Raising a lower bound with dressed operators: 4 electrons in 5 orbitals of diazomethane

Diazomethane (CH₂N₂, SMILES C=[N+]=[N-], with its heavy atoms numbered from the left). Bond lengths in Å: C–N2 1.25; N2–N3 1.13. We keep 4 electrons in 5 localized RHF/6-31G* orbitals, and freeze the other 18. Filled in the mean field: 1 = σ(C–N2), 2 = π(N2–N3). Empty: 3 = σ*(C–N2), 4 = outer π(N2–N3), 5 = outer σ(C–N2–N3). Outer orbitals lie beyond the valence shells.

Let a_p and b_p remove an up and a down electron from orbital p, and E_pq = a_p†a_q + b_p†b_q. Then H = Σ h_pq E_pq + ½ Σ (pq|rs) (E_pq E_rs − δ_qr E_ps) is defined by these rounded integrals, with h_pq = h_qp and (pq|rs) = (qp|rs) = (rs|pq). Any others are set to zero. That can drop small repulsion integrals, apart from their mean field, which we add to h. With that and the rounding, this H is only a model of the active space. Energies are in millihartree.
h11 = −2722, h22 = −1828, h33 = −1118, h44 = −580, h55 = −403, h13 = 201, h15 = 124, h24 = 230, h35 = 64
(11|11) = 845, (11|22) = 371, (11|33) = 733, (11|44) = 304, (11|55) = 499, (22|22) = 576, (22|33) = 340, (22|44) = 491, (22|55) = 454, (33|33) = 715, (33|44) = 277, (33|55) = 448, (44|44) = 457, (44|55) = 386, (55|55) = 455
(12|12) = 7, (13|13) = 155, (14|14) = 2, (15|15) = 59, (23|23) = 7, (24|24) = 89, (25|25) = 48, (34|34) = 2, (35|35) = 21, (45|45) = 12
(11|13) = −81, (11|15) = −128, (11|24) = −54, (11|35) = −35, (22|13) = −62, (22|15) = 3, (22|24) = −124, (22|35) = −25, (33|13) = −20, (33|15) = −101, (33|24) = −47, (33|35) = −34, (44|13) = −47, (44|15) = 5, (44|24) = −84, (44|35) = −18, (55|13) = −45, (55|15) = −34, (55|24) = −69, (55|35) = −31
(12|14) = −2, (12|23) = −4, (12|25) = 2, (12|34) = 2, (12|45) = 2, (13|15) = −5, (13|24) = 22, (13|35) = −17, (14|25) = 4, (15|35) = 7, (23|25) = −4, (23|34) = −3, (24|35) = 9, (25|34) = 3, (25|45) = 10

E₀ is the lowest energy of this finite-basis H for 4 electrons with total spin 0. ⟨H⟩ is linear in the moments γ_pq = ⟨E_pq⟩ and Γ(pq|rs) = ⟨E_pq E_rs⟩ − δ_qr γ_ps, the spin-free one- and two-electron reduced density matrices (RDMs). As H is real, we can take the state to be real, with γ_pq = γ_qp and Γ(pq|rs) = Γ(rs|pq) = Γ(qp|sr). Minimizing ⟨H⟩ over all values of the moments that meet a chosen set of necessary conditions is a semidefinite program, and gives a lower bound (the variational 2-RDM method, or bootstrap).

Our operators are the excitations E_pq, the triplet excitations M_pq = √6 b_p†a_q, the singlet pairs S_pq = b_q a_p + b_p a_q, the triplet pairs T_pq = √6 a_q a_p, the hole pairs S† and T†, and c_p = √2 a_p and c†. The square roots only clear fractions. Averaging a state over all directions of its spin leaves γ and Γ unchanged, so we always do so, for trial states too. Then γ and Γ determine the averages of our operators' products. Normal ordering gives
⟨E_pq†E_rs⟩ = δ_pr γ_qs + Γ(qp|rs)
⟨M_pq†M_rs⟩ = 3δ_pr γ_qs − Γ(qp|rs) − 2Γ(qs|rp)
⟨S_pq†S_rs⟩ = Γ(pr|qs) + Γ(ps|qr)
For holes, add 2δ_pq w_rs + 2δ_rs w_pq − δ_ps w_rq − δ_rq w_ps to each Γ(pq|rs), where w = δ − γ.

The N-representability conditions that we impose are:
- Sum rules, two for the number of electrons and one for the total spin: Σ γ_pp = 4, Σ_r Γ(pq|rr) = 3γ_pq and Σ_r Γ(pr|rq) = 0.
- Box bounds: 0 ≤ γ_pp ≤ 2, 0 ≤ Γ(pp|qq) ≤ 4, and any other γ is within ±1 and Γ within ±2.
- ⟨A†A⟩ ≥ 0 for each single operator A above.
- The square O†O has ⟨O†O⟩ ≥ 0 for every real combination O of the operators in a chosen basis, so that their moment matrix ⟨A†B⟩ is positive semidefinite. It has a block for each type of operator, and the constant 1 counts as type E. Complete blocks give the P (S, T), Q (S†, T†) and G (E, M) conditions.

This H is small enough to diagonalize, so we do that first. To make a trial state, we take the main kets of the exact lowest state, and optimize and round their amplitudes. This trial state, which we don't normalize, gives an upper bound. In its kets, pq creates the singlet pair a_p†b_q† + a_q†b_p†, and pp creates a_p†b_p†.
ψ = 500|11 22⟩ − 26|22 33⟩ − 21|11 44⟩ − 8|11 55⟩ − 6|22 55⟩ − 4|13 24⟩ + |33 44⟩
Its energy is U ≈ −6222.870, and its correlation energy, counted from its first ket, is 13.9. The orbitals hold 1.99, 2.00, 0.01, 0.00 and 0.00 electrons. By the gap we mean U minus the lower bound, and by a gain or loss a rise or fall of the lower bound. We also solve with complete blocks beforehand, and use that bound and E₀ to judge our progress and decide when to stop.

We start with these operators in the basis:
Complete blocks: S, T
The bound is then −6262.0.

The solver's cost grows with the size of the moment matrix, so here we add dressed operators: fixed combinations of up to 6 terms, each of which takes only one row. To find candidates, we take the matrix that each block would have if it were complete, as 1 − θ times its value at the minimizer plus θ times its value in ψ. We search it for small submatrices with a negative eigenvalue, and round the lowest eigenvectors of the most promising. There are three ways to use each: imposing only its own square, adding it to the basis as one operator, so that it can mix with the others in its block, and adding each of its terms separately. Each way includes the one before. At each step we try each candidate as one operator, and keep the one that gains most. Afterwards we compare the three ways for the winner and a random sample of the others. Choices are made before rounding, and ties or very near ties are broken arbitrarily. Gains, losses and computed bounds follow from the rounded gaps, so a very small gain or loss shows as zero. Moments, matrix entries, weights and other diagnostics are each rounded from unrounded values, so they can disagree in the last digits, or show as zero when small. Numbers are computed in floating point unless they are called proved. Proved bounds are rounded outwards, and the windows between them come from the printed numbers, as do percentages. By the minimizer we mean the optimal moments, taken near their analytic centre if they aren't unique.

The dual solution is a certificate: it writes ⟨H⟩ as the bound plus nonnegative terms, such as weighted squares. A term's slack is its value in ψ, so the slacks add up to the gap and show where the bound, or ψ, falls short. In a tight certificate, an operator's square can therefore have a large weight only if the operator nearly annihilates ψ. A certificate's split into squares isn't unique, so squares that we quote in different places can come from different splits. If a square averages to −v at the minimizer, forcing it up to zero should raise the bound by about kv²/2, where k is its stiffness. A new operator often gains more than that, since it allows other squares too. One extra solve gives the stiffness of every square: 1/k = gᵀ(∇²Φ)⁻¹g, where g is the gradient of that average with respect to the independent moments, and Φ = −μ Σ log det is the interior-point solver's barrier, summed over the blocks and scalar inequalities, at the central path's point with μ = gap/200.

Step 1. The gap is 39.1. We try 4 candidates.
Slack in each block or other part of the certificate, leaving out any that rounds to zero: single operators 2.8, S 32.1, T 4.2.
The off-diagonal moments that lower the minimizer's energy most, relative to ψ, are Γ(11|15) = 0.09 (0.00 in ψ; coefficient −256 in ⟨H⟩, counting every term with this moment), Γ(12|12) = −1.97 (0.00 in ψ; coefficient 7 in ⟨H⟩), γ24 = −0.029 (0.000 in ψ; coefficient 460 in ⟨H⟩) and Γ(22|24) = 0.05 (0.00 in ψ; coefficient −248 in ⟨H⟩).
The minimizer has Γ(12|12) = −1.97 (0.00 in ψ; coefficient 7 in ⟨H⟩), γ11 = 1.99, γ22 = 1.98 and Γ(12|21) = −1.98. For O = E12 + E21,
⟨O†O⟩ = [γ22 + Γ(12|21)] + [γ11 + Γ(12|21)] + 2Γ(12|12) = 0.00 + 0.01 − 3.94 = −3.93, against 0.01 in ψ.
θ | O | ⟨O†O⟩ | in ψ | k | kv²/2 | gain from its square | as one operator | as separate terms
0 | E12 + E21 | −3.9 | 0.01 | 6.4 | 49 | 9.2 | 9.2 | 9.2
0 | M12 − M21 | −12 | <0.1 | 0.72 | 52 | 9.2 | 9.2 | 9.2
0 | M15 − 0.9 M22 | −0.42 | 0.001 | 140 | 12 | 10.3 | 10.3 | 11.0
0 | S11† + S22† | −7.9 | 0.02 | 1.6 | 50 | 9.2 | 9.2 | 9.2
We keep M15 − 0.9 M22. Since M15 takes an electron from the nearly empty outer σ(C–N2–N3), it nearly annihilates ψ, and its square averages to only 0.0009 there.

Step 2. The gap is 28.80. We try 4 candidates.
The minimizer has Γ(12|12) = −1.98 (0.00 in ψ; coefficient 7 in ⟨H⟩), γ11 = 1.99, γ22 = 1.99, Γ(11|11) = 1.98 and Γ(22|22) = 1.98. For O = S11† + S22†,
⟨O†O⟩ = [4 − 4γ11 + 2Γ(11|11)] + [4 − 4γ22 + 2Γ(22|22)] + 4Γ(12|12) = 0.00 + 0.00 − 7.92 = −7.92, against 0.02 in ψ.
θ | O | ⟨O†O⟩ | in ψ | k | kv²/2 | gain from its square | as one operator | as separate terms
0 | E12 + E21 | −3.9 | 0.01 | 4.1 | 31 | 9.60 | 9.60 | 9.60
0 | M12 − M21 | −12 | <0.1 | 0.46 | 33 | 9.61 | 9.61 | 9.62
0 | M12 − M14 | −0.53 | 0.018 | 68 | 10 | 7.09 | 7.09 | 7.42
0 | S11† + S22† | −7.9 | 0.02 | 1.0 | 31 | 9.60 | 9.60 | 9.60
We keep M12 − M21. Since M21 puts an electron into the nearly full π(N2–N3), it nearly annihilates ψ, and its square averages to only 0.012 there.

Step 3. The gap is 19.19. We try 11 candidates, and show 6.
Terms with most slack, taking at most one from each block: the square of S14 + 0.33 S34 + 0.19 S23 + 0.12 S45 + … with weight 182 has 6.0; the square of T34 + 0.21 T45 + 0.09 T14 − 0.08 T23 + … with weight 147 has 3.9; the square of M12 with weight 147 has 2.6.
Off the diagonal, the energy is lowered most by Γ(22|24) = 0.07 (0.00 in ψ; coefficient −248 in ⟨H⟩), γ24 = −0.023 (0.000 in ψ; coefficient 460 in ⟨H⟩) and γ13 = −0.024 (0.000 in ψ; coefficient 402 in ⟨H⟩).
The minimizer has Γ(11|24) = −0.14 (0.00 in ψ; coefficient −108 in ⟨H⟩) and Γ(22|24) = 0.07 (0.00 in ψ; coefficient −248 in ⟨H⟩). For A = E24, B = E11 and C = E22,
⟨A†A⟩ = γ44 + Γ(24|42) = 0.02
⟨A†B⟩ = Γ(11|24) = −0.14, ⟨B†B⟩ = γ11 + Γ(11|11) = 3.97
⟨A†C⟩ = γ24 + Γ(22|24) = 0.05, ⟨B†C⟩ = Γ(11|22) = 3.96, ⟨C†C⟩ = γ22 + Γ(22|22) = 3.96
So O = A + 0.8B − 0.8C has ⟨O†O⟩ = −0.28, against 0.016 in ψ.
θ | O | ⟨O†O⟩ | in ψ | k | kv²/2 | gain from its square | as one operator | as separate terms
0 | E24 + 0.9 E11 − 0.9 E22 − 0.7 E13 | −0.49 | 0.018 | 90 | 11 | 5.21 | 5.21 | 7.94
0 | E24 + 0.8 E11 − 0.8 E22 | −0.28 | 0.016 | 250 | 10 | 7.17 | 7.17 | 7.21
0 | M24 − 0.9 M11 + 0.9 M22 − 0.6 M13 | −1.3 | 0.02 | 16 | 14 | 5.85 | 6.35 | 8.40
0.7 | M14 − 0.9 M12 | −0.50 | 0.014 | 77 | 10 | 7.12 | 7.16 | 7.51
0 | M11 − M24 | −0.48 | 0.011 | 89 | 10 | 6.72 | 7.22 | 7.22
0 | S12† + S14† | −0.33 | 0.006 | 180 | 10 | 6.85 | 6.85 | 6.90
We keep M11 − M24.

Step 4. The gap is 11.97. We try 15 candidates, and show 5.
Slack by part: single operators 3.6, M 0.1, S 5.0, T 3.3.
Terms with most slack: the square of T34 + 0.22 T45 + 0.06 T12 + 0.04 T14 + … with weight 189 has 2.8; the square of M12 with weight 144 has 2.5; the square of S33 + 0.45 S55 − 0.34 S13 + 0.17 S44 + … with weight 304 has 2.4.
The minimizer has Γ(13|22) = −0.07 (0.00 in ψ; coefficient −124 in ⟨H⟩) and Γ(11|13) = 0.04 (0.00 in ψ; coefficient −162 in ⟨H⟩). For A = E13, B = E11 and C = E22,
⟨A†A⟩ = γ33 + Γ(13|31) = 0.01
⟨A†B⟩ = γ13 + Γ(11|13) = 0.03, ⟨B†B⟩ = γ11 + Γ(11|11) = 3.97
⟨A†C⟩ = Γ(13|22) = −0.07, ⟨B†C⟩ = Γ(11|22) = 3.97, ⟨C†C⟩ = γ22 + Γ(22|22) = 3.97
So O = A − 0.8B + 0.8C has ⟨O†O⟩ = −0.15, against 0.018 in ψ.
θ | O | ⟨O†O⟩ | in ψ | k | kv²/2 | gain from its square | as one operator | as separate terms
0 | E13 − 0.6 E11 + 0.6 E22 + 0.1 E31 + 0.1 E42 | −0.17 | 0.026 | 360 | 5.2 | 1.35 | 1.35 | 5.85
0 | E13 − 0.8 E11 + 0.8 E22 | −0.15 | 0.018 | 250 | 2.8 | 1.06 | 1.06 | 1.14
0 | M11 + 0.9 M13 | −0.26 | 0.014 | 93 | 3.1 | 1.02 | 1.14 | 1.16
0.7 | M21 − M23 | −0.28 | 0.013 | 77 | 3.0 | 0.99 | 1.09 | 1.19
0.7 | S13† − 0.8 S11† | −0.17 | 0.008 | 220 | 3.2 | 1.09 | 1.09 | 1.16
We keep E13 − 0.6 E11 + 0.6 E22 + 0.1 E31 + 0.1 E42. To see why E13 and E31 go together, note that E13|22 33⟩ = E31|11 22⟩. These kets have amplitudes −26 and 500 in ψ, so they cancel in E13 + 0.052 E31. Its square averages to 0.00051 in ψ, against 0.0059 for E13 alone.

Step 5. The gap is 10.62. We try 12 candidates, and show 6.
Off the diagonal, the energy is lowered most by Γ(13|22) = 0.08 (0.00 in ψ; coefficient −124 in ⟨H⟩), Γ(13|24) = −0.23 (−0.03 in ψ; coefficient 44 in ⟨H⟩) and Γ(13|13) = −0.15 (−0.10 in ψ; coefficient 155 in ⟨H⟩).
The minimizer has Γ(12|32) = 0.024 (0.000 in ψ; coefficient −8 in ⟨H⟩) and Γ(12|52) = −0.019 (0.000 in ψ; coefficient 4 in ⟨H⟩). For A = S22†, B = S13†, C = S15† and D = S44†,
⟨A†A⟩ = 4 − 4γ22 + 2Γ(22|22) = 0.014
⟨A†B⟩ = 2Γ(12|32) = 0.049, ⟨B†B⟩ = 2 − γ11 − γ33 + Γ(11|33) + Γ(13|31) = 0
⟨A†C⟩ = 2Γ(12|52) = −0.038, ⟨B†C⟩ = −γ35 + Γ(11|35) + Γ(13|51) = 0.001, ⟨C†C⟩ = 2 − γ11 − γ55 + Γ(11|55) + Γ(15|51) = 0.01
⟨A†D⟩ = 2Γ(24|24) = −0.24, ⟨B†D⟩ = 2Γ(14|34) = 0.00, ⟨C†D⟩ = 2Γ(14|54) = 0.00, ⟨D†D⟩ = 4 − 4γ44 + 2Γ(44|44) = 3.99
So O = A − 0.8B + 0.6C + 0.1D has ⟨O†O⟩ = −0.12, against 0.017 in ψ.
θ | O | ⟨O†O⟩ | in ψ | k | kv²/2 | gain from its square | as one operator | as separate terms
0 | E13 + E24 + 0.2 E31 + 0.2 E42 | −0.11 | 0.075 | 420 | 2.5 | 2.14 | 2.21 | 5.75
0.7 | E13 + E24 + 0.1 E31 + 0.1 E42 | −0.090 | 0.0056 | 1500 | 6.1 | 3.80 | 3.89 | 5.75
0 | E24 + 0.6 E13 + 0.2 E31 | −0.038 | 0.052 | 2200 | 1.6 | 1.16 | 1.42 | 2.90
0 | S22† − 0.8 S13† + 0.6 S15† + 0.1 S44† | −0.12 | 0.017 | 21 | 0.15 | 0.11 | 0.11 | 0.16
0.7 | S22† − 0.8 S13† + 0.5 S15† + 0.05 S44† | −0.11 | 0.003 | 25 | 0.15 | 0.13 | 0.13 | 0.16
0.7 | S13† − 0.7 S22† | −0.061 | 0.0047 | 54 | 0.10 | 0.09 | 0.09 | 0.11
We keep E13 + E24 + 0.1 E31 + 0.1 E42. Note that E24|11 44⟩ = E42|11 22⟩. These kets have amplitudes −21 and 500 in ψ, so they cancel in E24 + 0.042 E42. Its square averages to 0.00051 in ψ, against 0.0040 for E24 alone.

Step 6. The gap is 6.73. We try 13 candidates, and show 5.
Slack by part: single operators 2.4, E 1.1, M 0.1, S 2.2, T 0.9.
Off the diagonal, the energy is lowered most by Γ(13|13) = −0.14 (−0.10 in ψ; coefficient 155 in ⟨H⟩), Γ(13|22) = 0.04 (0.00 in ψ; coefficient −124 in ⟨H⟩) and Γ(11|13) = 0.028 (0.000 in ψ; coefficient −162 in ⟨H⟩).
The minimizer has Γ(11|11) = 1.984 (1.994 in ψ) and Γ(13|13) = −0.14 (−0.10 in ψ; coefficient 155 in ⟨H⟩). For A = S11† and B = S33†,
⟨A†A⟩ = 4 − 4γ11 + 2Γ(11|11) = 0.004
⟨A†B⟩ = 2Γ(13|13) = −0.288, ⟨B†B⟩ = 4 − 4γ33 + 2Γ(33|33) = 3.98
So O = A + 0.1B has ⟨O†O⟩ = −0.014, against 0.010 in ψ.
θ | O | ⟨O†O⟩ | in ψ | k | kv²/2 | gain from its square | as one operator | as separate terms
0.7 | E23 − 0.6 E12 − 0.5 E14 + 0.3 E21 | −0.029 | 0.0025 | 250 | 0.11 | 0.11 | 0.11 | 0.15
0 | E15 − 0.9 E11 + 0.9 E22 + 0.8 E13 − 0.8 E24 | −0.047 | 0.018 | 2300 | 2.5 | 1.13 | 1.25 | 2.42
0.7 | M23 + 0.8 M12 | −0.11 | 0.012 | 19 | 0.11 | 0.10 | 0.12 | 0.25
0 | M12 + 0.7 M34 | −0.018 | 0.016 | 8000 | 1.3 | 0.58 | 0.59 | 0.76
0 | S11† + 0.1 S33† | −0.014 | 0.010 | 8200 | 0.80 | 0.81 | 0.81 | 2.71
We keep E15 − 0.9 E11 + 0.9 E22 + 0.8 E13 − 0.8 E24. Note that E11|11 22⟩ = E22|11 22⟩. So this ket of ψ is annihilated by E11 − E22. Its square averages to 0.019 in ψ, against 4.0 for E11 alone.

Step 7. The gap is 5.48. We try 15 candidates, and show 5.
The minimizer has Γ(11|11) = 1.986 (1.994 in ψ) and Γ(13|13) = −0.137 (−0.104 in ψ; coefficient 155 in ⟨H⟩). For A = S11† and B = S33†,
⟨A†A⟩ = 4 − 4γ11 + 2Γ(11|11) = 0.004
⟨A†B⟩ = 2Γ(13|13) = −0.27, ⟨B†B⟩ = 4 − 4γ33 + 2Γ(33|33) = 3.98
So O = A + 0.07B has ⟨O†O⟩ = −0.014, against 0.0019 in ψ.
θ | O | ⟨O†O⟩ | in ψ | k | kv²/2 | gain from its square | as one operator | as separate terms
0 | E23 − 0.8 E12 | −0.030 | 0.0038 | 160 | 0.07 | 0.07 | 0.07 | 0.07
0 | M12 + 0.9 M23 − 0.3 M25 | −0.15 | 0.018 | 13 | 0.15 | 0.13 | 0.54 | 0.64
0 | M12 + M23 | −0.15 | 0.018 | 12 | 0.14 | 0.11 | 0.44 | 0.46
0 | S22† − 0.9 S13† + 0.1 S44† | −0.094 | 0.015 | 35 | 0.15 | 0.12 | 0.12 | 0.69
0 | S11† + 0.07 S33† | −0.014 | 0.0019 | 14000 | 1.4 | 1.47 | 1.47 | 1.65
We keep S11† + 0.07 S33†. Note that S11†|22 33⟩ = S33†|11 22⟩. These kets have amplitudes −26 and 500 in ψ, so they cancel in S11† + 0.052 S33†. Its square averages to 0.00058 in ψ, against 0.011 for S11† alone.

Step 8. The gap is 4.01. We try 9 candidates, and show 6.
Slack by part: single operators 0.24, E 0.78, M 0.08, S 1.50, S† 0.33, T 1.08.
Terms with most slack: the square of T23 + 0.97 T14 − 0.2 T34 − 0.16 T25 + … with weight 41 has 0.8; the square of S55 − 0.58 S13 − 0.38 S35 + 0.3 S44 + … with weight 240 has 0.6; the square of E24 − 0.48 E15 + 0.39 E11 − 0.39 E22 + … with weight 89 has 0.6.
The minimizer has Γ(12|14) = 0.041 (0.00 in ψ; coefficient −4 in ⟨H⟩), γ11 = 1.99, γ44 = 0.005, Γ(12|21) = −1.99 and Γ(14|41) = −0.005. For O = E14 − 0.9 E21,
⟨O†O⟩ = [γ44 + Γ(14|41)] + 0.81[γ11 + Γ(12|21)] − 1.8Γ(12|14) = 0.000 + 0.000 − 0.074 = −0.074, against 0.0035 in ψ.
θ | O | ⟨O†O⟩ | in ψ | k | kv²/2 | gain from its square | as one operator | as separate terms
0 | E14 − 0.9 E21 | −0.074 | 0.0035 | 76 | 0.21 | 0.10 | 0.10 | 0.12
0 | E13 + 0.05 E31 + 0.03 E42 | −0.0023 | 0.00041 | 250000 | 0.66 | 0.73 | 0.77 | 0.88
0.7 | M14 + 0.9 M21 | −0.21 | 0.010 | 8.5 | 0.19 | 0.11 | 0.11 | 0.11
0.7 | S11† − S24† + 0.1 S33† | −0.15 | 0.011 | 16 | 0.18 | 0.11 | 0.11 | 0.31
0.7 | S24† − 0.8 S11† | −0.12 | 0.008 | 25 | 0.18 | 0.11 | 0.13 | 0.31
0 | S11† + 0.05 S33† | −0.0011 | 0.00059 | 210000 | 0.13 | 0.13 | 0.18 | 0.18
We keep E13 + 0.05 E31 + 0.03 E42.

Step 9. The gap is 3.24. We try 7 candidates, and show 5.
The minimizer has Γ(12|32) = 0.05 (0.00 in ψ; coefficient −8 in ⟨H⟩). For A = M12 and B = M23,
⟨A†A⟩ = 3γ22 − 2Γ(11|22) − Γ(12|21) = 0.01
⟨A†B⟩ = −3Γ(12|32) = −0.14, ⟨B†B⟩ = 3γ33 − 2Γ(22|33) − Γ(23|32) = 0.01
So O = A + B has ⟨O†O⟩ = −0.26, against 0.018 in ψ.
θ | O | ⟨O†O⟩ | in ψ | k | kv²/2 | gain from its square | as one operator | as separate terms
0 | E23 − 0.9 E12 | −0.078 | 0.0048 | 150 | 0.46 | 0.25 | 0.25 | 0.26
0 | M12 + M23 | −0.26 | 0.018 | 15 | 0.51 | 0.26 | 0.27 | 0.27
0.7 | S13† − 0.9 S22† | −0.16 | 0.007 | 42 | 0.54 | 0.26 | 0.28 | 0.32
0 | S13† − S22† | −0.17 | 0.009 | 34 | 0.49 | 0.26 | 0.28 | 0.32
0 | S11† + 0.05 S33† | −0.0018 | 0.00059 | 200000 | 0.32 | 0.29 | 0.32 | 0.32
We keep S11† + 0.05 S33†.

Step 10. The gap is 2.920. We try 10 candidates, and show 6.
Slack by part: single operators 0.23, E 0.47, M 0.16, S 1.58, S† 0.14, T 0.34.
The minimizer has Γ(12|32) = 0.034 (0.000 in ψ; coefficient −8 in ⟨H⟩), γ11 = 1.99, γ22 = 1.994, γ33 = 0.01, Γ(11|33) = 0.00, Γ(13|31) = 0.00 and Γ(22|22) = 1.992. For O = S13† − S22†,
⟨O†O⟩ = [2 − γ11 − γ33 + Γ(11|33) + Γ(13|31)] + [4 − 4γ22 + 2Γ(22|22)] − 4Γ(12|32) = 0.000 + 0.008 − 0.136 = −0.128, against 0.009 in ψ.
θ | O | ⟨O†O⟩ | in ψ | k | kv²/2 | gain from its square | as one operator | as separate terms
0.7 | E14 − 0.8 E21 | −0.067 | 0.0028 | 110 | 0.25 | 0.110 | 0.110 | 0.116
0 | M12 + M23 | −0.19 | 0.018 | 14 | 0.25 | 0.158 | 0.167 | 0.173
0.7 | M14 + 0.9 M21 | −0.22 | 0.010 | 10 | 0.24 | 0.110 | 0.115 | 0.115
0 | M24 + 0.6 M15 − 0.06 M42 | −0.0091 | 0.0023 | 8900 | 0.37 | 0.228 | 0.258 | 0.513
0 | S13† − S22† | −0.13 | 0.009 | 32 | 0.27 | 0.163 | 0.195 | 0.323
0 | S11† − S24† + 0.1 S33† | −0.16 | 0.011 | 18 | 0.23 | 0.108 | 0.119 | 0.119
We keep M24 + 0.6 M15 − 0.06 M42. Note that M24|11 44⟩ = −M42|11 22⟩. These kets have amplitudes −21 and 500 in ψ, so they cancel in M24 − 0.042 M42. Its square averages to less than 0.00001 in ψ, against 0.011 for M24 alone.

Step 11. The gap is 2.662. We try 9 candidates, and show 4.
The minimizer has Γ(12|32) = 0.028 (0.000 in ψ; coefficient −8 in ⟨H⟩), γ11 = 1.994, γ22 = 1.994, γ33 = 0.006, Γ(11|33) = 0.001, Γ(13|31) = 0.001 and Γ(22|22) = 1.993. For O = S13† − 0.9 S22†,
⟨O†O⟩ = [2 − γ11 − γ33 + Γ(11|33) + Γ(13|31)] + 0.81[4 − 4γ22 + 2Γ(22|22)] − 3.6Γ(12|32) = 0.002 + 0.008 − 0.101 = −0.091, against 0.0073 in ψ.
θ | O | ⟨O†O⟩ | in ψ | k | kv²/2 | gain from its square | as one operator | as separate terms
0 | E12 − E23 | −0.049 | 0.0059 | 130 | 0.16 | 0.110 | 0.110 | 0.112
0 | E35 − 0.5 E53 | −0.0019 | 0.0010 | 46000 | 0.083 | 0.047 | 0.129 | 0.129
0 | S13† − 0.9 S22† | −0.091 | 0.0073 | 43 | 0.18 | 0.128 | 0.161 | 0.312
0.7 | S13† − S22† − 0.04 S44† | −0.11 | 0.002 | 35 | 0.21 | 0.144 | 0.176 | 0.322
We keep S13† − S22† − 0.04 S44†.

Step 12. The gap is 2.486. We try 12 candidates, and show 5.
The minimizer has Γ(11|13) = 0.023 (0.000 in ψ; coefficient −162 in ⟨H⟩). For A = S13† and B = S11†,
⟨A†A⟩ = 2 − γ11 − γ33 + Γ(11|33) + Γ(13|31) = 0.0007
⟨A†B⟩ = −2γ13 + 2Γ(11|13) = 0.0074, ⟨B†B⟩ = 4 − 4γ11 + 2Γ(11|11) = 0.012
So O = A − 0.5B has ⟨O†O⟩ = −0.0037, against 0.0036 in ψ.
θ | O | ⟨O†O⟩ | in ψ | k | kv²/2 | gain from its square | as one operator | as separate terms
0.7 | M14 + 0.8 M21 | −0.082 | 0.0084 | 14 | 0.047 | 0.033 | 0.038 | 0.066
0 | M11 + 0.5 M13 + 0.5 M15 | −0.010 | 0.0050 | 4600 | 0.23 | 0.167 | 0.211 | 0.585
0 | S11† − S24† + 0.1 S33† | −0.066 | 0.011 | 20 | 0.044 | 0.031 | 0.044 | 0.044
0.7 | S11† − S24† + 0.05 S33† | −0.074 | 0.0016 | 20 | 0.055 | 0.038 | 0.044 | 0.044
0 | S13† − 0.5 S11† | −0.0037 | 0.0036 | 18000 | 0.12 | 0.095 | 0.145 | 0.145
We keep M11 + 0.5 M13 + 0.5 M15.

Step 13. The gap is 2.275. We try 11 candidates, and show 5.
The minimizer has Γ(12|14) = 0.016 (0.000 in ψ; coefficient −4 in ⟨H⟩), γ11 = 1.993, γ44 = 0.003, Γ(11|22) = 3.982, Γ(11|44) = 0.004, Γ(12|21) = −1.988 and Γ(14|41) = −0.003. For O = M14 + M21,
⟨O†O⟩ = [3γ44 − 2Γ(11|44) − Γ(14|41)] + [3γ11 − 2Γ(11|22) − Γ(12|21)] − 6Γ(12|14) = 0.004 + 0.003 − 0.096 = −0.089, against 0.013 in ψ.
θ | O | ⟨O†O⟩ | in ψ | k | kv²/2 | gain from its square | as one operator | as separate terms
0.7 | E14 − 0.7 E21 | −0.020 | 0.0022 | 150 | 0.030 | 0.028 | 0.028 | 0.034
0 | E15 − 0.7 E11 + 0.7 E22 − 0.5 E33 | −0.0035 | 0.0050 | 14000 | 0.086 | 0.059 | 0.107 | 0.523
0 | M14 + M21 | −0.089 | 0.013 | 8.2 | 0.032 | 0.029 | 0.030 | 0.033
0 | M44 − 0.7 M11 | −0.0029 | 0.0011 | 16000 | 0.067 | 0.061 | 0.268 | 0.291
0 | S11† − S24† + 0.1 S33† | −0.055 | 0.011 | 19 | 0.029 | 0.025 | 0.043 | 0.043
We keep M44 − 0.7 M11.

Step 14. The gap is 2.007. We try 10 candidates, and show 5.
The minimizer has Γ(14|25) = −0.04 (0.00 in ψ; coefficient 8 in ⟨H⟩). For A = M24, B = M15, C = M42 and D = M51,
⟨A†A⟩ = 3γ44 − 2Γ(22|44) − Γ(24|42) = 0.0102
⟨A†B⟩ = −2Γ(12|45) − Γ(15|42) = 0.0017, ⟨B†B⟩ = 3γ55 − 2Γ(11|55) − Γ(15|51) = 0.0041
⟨A†C⟩ = −3Γ(24|24) = 0.253, ⟨B†C⟩ = −2Γ(14|25) − Γ(15|24) = 0.056, ⟨C†C⟩ = 3γ22 − 2Γ(22|44) − Γ(24|42) = 5.98
⟨A†D⟩ = −2Γ(14|25) − Γ(15|24) = 0.056, ⟨B†D⟩ = −3Γ(15|15) = 0.138, ⟨C†D⟩ = −2Γ(12|45) − Γ(15|42) = 0.00, ⟨D†D⟩ = 3γ11 − 2Γ(11|55) − Γ(15|51) = 5.98
So O = A + 0.7B − 0.05C − 0.03D has ⟨O†O⟩ = −0.0035, against 0.0032 in ψ.
θ | O | ⟨O†O⟩ | in ψ | k | kv²/2 | gain from its square | as one operator | as separate terms
0.7 | E14 − 0.7 E21 | −0.020 | 0.0022 | 180 | 0.036 | 0.023 | 0.023 | 0.023
0 | M24 + 0.7 M15 − 0.05 M42 − 0.03 M51 | −0.0035 | 0.0032 | 10000 | 0.061 | 0.030 | 0.147 | 0.263
0 | S24† − 0.9 S11† | −0.049 | 0.010 | 28 | 0.034 | 0.021 | 0.031 | 0.031
0.7 | S11† − S24† + 0.05 S33† | −0.064 | 0.0016 | 23 | 0.047 | 0.029 | 0.031 | 0.031
0.7 | S24† − 0.6 S11† | −0.034 | 0.0051 | 63 | 0.036 | 0.022 | 0.031 | 0.031
We keep M24 + 0.7 M15 − 0.05 M42 − 0.03 M51.

With 14 dressed operators, the bound is −6224.730 and the gap is 1.860. We stop here to keep the program small. The operators' squares alone would leave a gap of 2.927, and their separate terms (22 operators) would leave 1.137.
For comparison, a greedy search with up to 14 plain operators picks these, with the gap after each: M11, M15 and M24 → 21.58; M12 and M21 → 11.76; M23 → 10.84; E13, E31 and E42 → 6.15; S11† and S33† → 3.31; E24 → 2.731; M42 → 1.997; S55† → 1.624.

Completing every block, which gives all of P, Q and G, would leave a gap of 0.314. Adding the T1 and T2 conditions as well, ⟨O†O + OO†⟩ ≥ 0 for every cubic O, would leave 0.092.

The sum-of-squares certificate for the conditions that we chose, rounded to rational numbers and verified in exact arithmetic, proves E₀ ≥ −6224.730. These are some of its main squares:
weight | operator | slack
338 | S44 − 0.34 S24 + 0.04 S22 + … | 0.03
174 | S35 − 0.26 S13 − 0.1 S33 + … | 0.09
165 | S33 + 0.11 S13 + 0.05 S11 + … | 0.05
105 | M24 − 0.63 M44 + 0.27 M15 + 0.17 M22 + … | 0.07
31 | M11 + 0.91 M15 − 0.5 M22 − 0.4 M24 + … | 0.10
22 | E13 + 0.92 E24 + 0.35 E15 + 0.07 E31 + … | 0.02

With the trial state, we have proved −6224.730 ≤ E₀ ≤ −6222.869, a window of 1.861, or 13% of ψ's correlation energy. Our earlier diagonalization gave E₀ ≈ −6222.961, so the lower bound is off by 1.769 and the upper by 0.092.